Extended Bose–Hubbard model on the rhombic chain at filling 1/2

Each site of the infinite rhombic chain (each hub A is linked to the next through two B sites in parallel) holds any number of bosons, n = b†b. An A site (1/3 of all) has 4 neighbours, and a B site has 2 neighbours.
H = −Σ_⟨ij⟩ K_ij + 3 Σ_⟨ij⟩ n_i n_j + Σ u_i, with K_ij = b_i†b_j + h.c. and u = 5n(n − 1).
Bound e, the lowest energy per site at mean density ⟨n⟩ = 1/2.

Bounds and percentage ranges are rounded outwards (lower ends down, upper ends up). Gaps and other percentages come from the printed numbers.

Anderson's bound writes H as a sum of overlapping cluster Hamiltonians h, each at least its lowest level. Single bonds need no chemical potential here. Each h conserves N = Σ n, so small N can be diagonalized (levels at or near the minimum are rounded down, to certified floors). For the tail of large N, h is bounded by a sum of one-site floors, since ±K_ij ≤ n_i + n_j, and n_i n_j ≥ 0.
A bond, from A to B, has h = −K₁₂ + 3n₁n₂ + ¼u₁ + ½u₂. On |0, 2⟩, |1, 1⟩, |2, 0⟩ it is [5, −√2, 0; −√2, 3, −√2; 0, −√2, 5/2]. For N = 0…2 the lowest levels are 0, −1.0001, 1.081. For whole n the floor is 1.25n² − 2.25n ≥ 2n − 3.5 on A and 2.5n² − 3.5n ≥ 2n − 3 on B, so h ≥ 2N − 6.5, which is at least −0.5 from N = 3 on. So e ≥ 4/3 × (−1.0001) ≥ −1.334.

For the star of bonds around an A site, let h be u − 1.32n at the centre, plus the mean of 2u − 2.64n − 4K + 12n n_centre over its 4 neighbours. For N = 0…7 the lowest levels are 0, −3.017, −3.2071, −3.176, −3.204, 0.272, 4.588, 9.259. For whole n the floor is 5n² − 10.32n ≥ 3n − 8.32 on the centre and 2.5n² − 4.16n ≥ 3n − 4.66 on each of 4 tips, so h ≥ 3N − 26.96, which is at least −2.96 from N = 8 on. The stars add up to H with u replaced by u − 1.32n, so e ≥ 0.66 + 1/3 × (−3.2071) ≥ −0.410.

Trial states bound e from above. The best Gutzwiller product of one-site states that was found has probabilities P(0), P(1), … ≈ 0.935, 0.064, 0.001, <0.001, … with |⟨b⟩| = 0.26 on A, and 0.287, 0.709, 0.004, <0.001, … with |⟨b⟩| = 0.52 on B. From its unrounded amplitudes, on-site energy 0.028, neighbours' interaction 0.19 and hopping −0.358 give e ≤ −0.140. Products of clusters of 2 and 1 sites, holding 1/4 of the bonds, give −0.185. Matrix-product states of bond dimension 2, 4, 8 and 12 give −0.293, −0.364, −0.368 and −0.368.

In the table, a cluster's bonds first have equal weights within a class, each with its share of its ends. Then each u, n, K_ij and n_i n_j gets its own weight. The chemical potential is optimized for every entry. Sectors up to the listed N (lower for a row's smaller clusters) are certified one by one, on symmetric states, which hold the lowest level by Perron–Frobenius. A double star is a bond and every bond that touches it. 'With all neighbours' adds every adjacent site, and all bonds among them. A ball of radius 2 has the sites within two steps of one, and their bonds. An asterisk means that the tail's floor is reached, so a higher N could do better. Gaps from the reweighted bounds to −0.368 are relative to T = 0.726, the size of the hopping energy in the matrix-product state.
clusters | sites | N ≤ | states in the largest sector | e ≥ (equal) | e ≥ (reweighted) | gap | seconds
bonds | 2 | 24 | 25 | −1.334 | −1.334 | 133% | 0.06
4-rings | 4 | 6 | 30 | −0.657 | −0.657 | 40% | 0.04
stars | 5, 3 | 8 | 53 | −0.569 | −0.410 | 5.8% | 0.1
double stars | 6 | 18 | 7786 | −0.518 | −0.403 | 4.8% | 3
bonds with all neighbours | 6 | 13 | 2856 | −0.475 | −0.402* | 4.7% | 1
4-rings with all neighbours | 8 | 14 | 12376 | −0.388 | −0.386 | 2.5% | 2
balls of radius 2 | 7, 8 | 14 | 12376 | −0.450 | −0.387 | 2.6% | 3

Once averaged over the lattice's symmetries, a state has the same ⟨n⟩, ⟨u⟩ and ⟨K⟩ throughout each class, and reweighting exploits that. The optimum of the equally weighted 4-rings with all neighbours has these uncertified averages:
part | averages | its best share of the class's u or K
α: 2 A sites of degree 4 | ⟨n⟩ = 0.25, ⟨u⟩ = 0.130 | 1.00
β: 2 B sites of degree 2 | ⟨n⟩ = 0.61, ⟨u⟩ = 0.044 | 0.56
γ: 4 B sites of degree 1 | ⟨n⟩ = 0.64, ⟨u⟩ = 0.046 | 0.44
4 bonds α–β | ⟨K⟩ = 0.58 | 0.57
4 bonds α–γ | ⟨K⟩ = 0.62 | 0.43
After reweighting, ⟨u⟩ = 0.123 on A sites, ⟨u⟩ = 0.045 on B sites and ⟨K⟩ = 0.59 on bonds. Leaving the weights of n, of u or of the bonds unoptimized gives −0.386, −0.387 or −0.388. With all weights free, also making equivalent sites agree on every P(n) up to n = 4 adds nothing visible. At the reweighted optimum (−0.386) the 8-site cluster has N = 4 and 6 with weights 0.87 and 0.13. Thus −0.386 ≤ e ≤ −0.368, and the Gutzwiller bound is too high by 31% to 34% of T.

With the hopping scaled by s, using reweighted bonds with all neighbours:
s | e ≥ | Gutzwiller e ≤ | its largest |⟨b⟩|
1/4 | −0.057 | −0.007 | 0.44
1/2 | −0.140 | −0.029 | 0.45
3/4 | −0.250 | −0.070 | 0.48
5/4 | −0.640 (limited by the tail) | −0.258 | 0.59
3/2 | −0.915 | −0.448 | 0.64
2 | −1.523 | −0.978 | 0.67
As e is concave in s, the true hopping energy at s = 1 is at least (−0.64 + 0.368)/0.25 = −1.088 and at most (−0.368 + 0.25)/0.25 = −0.472.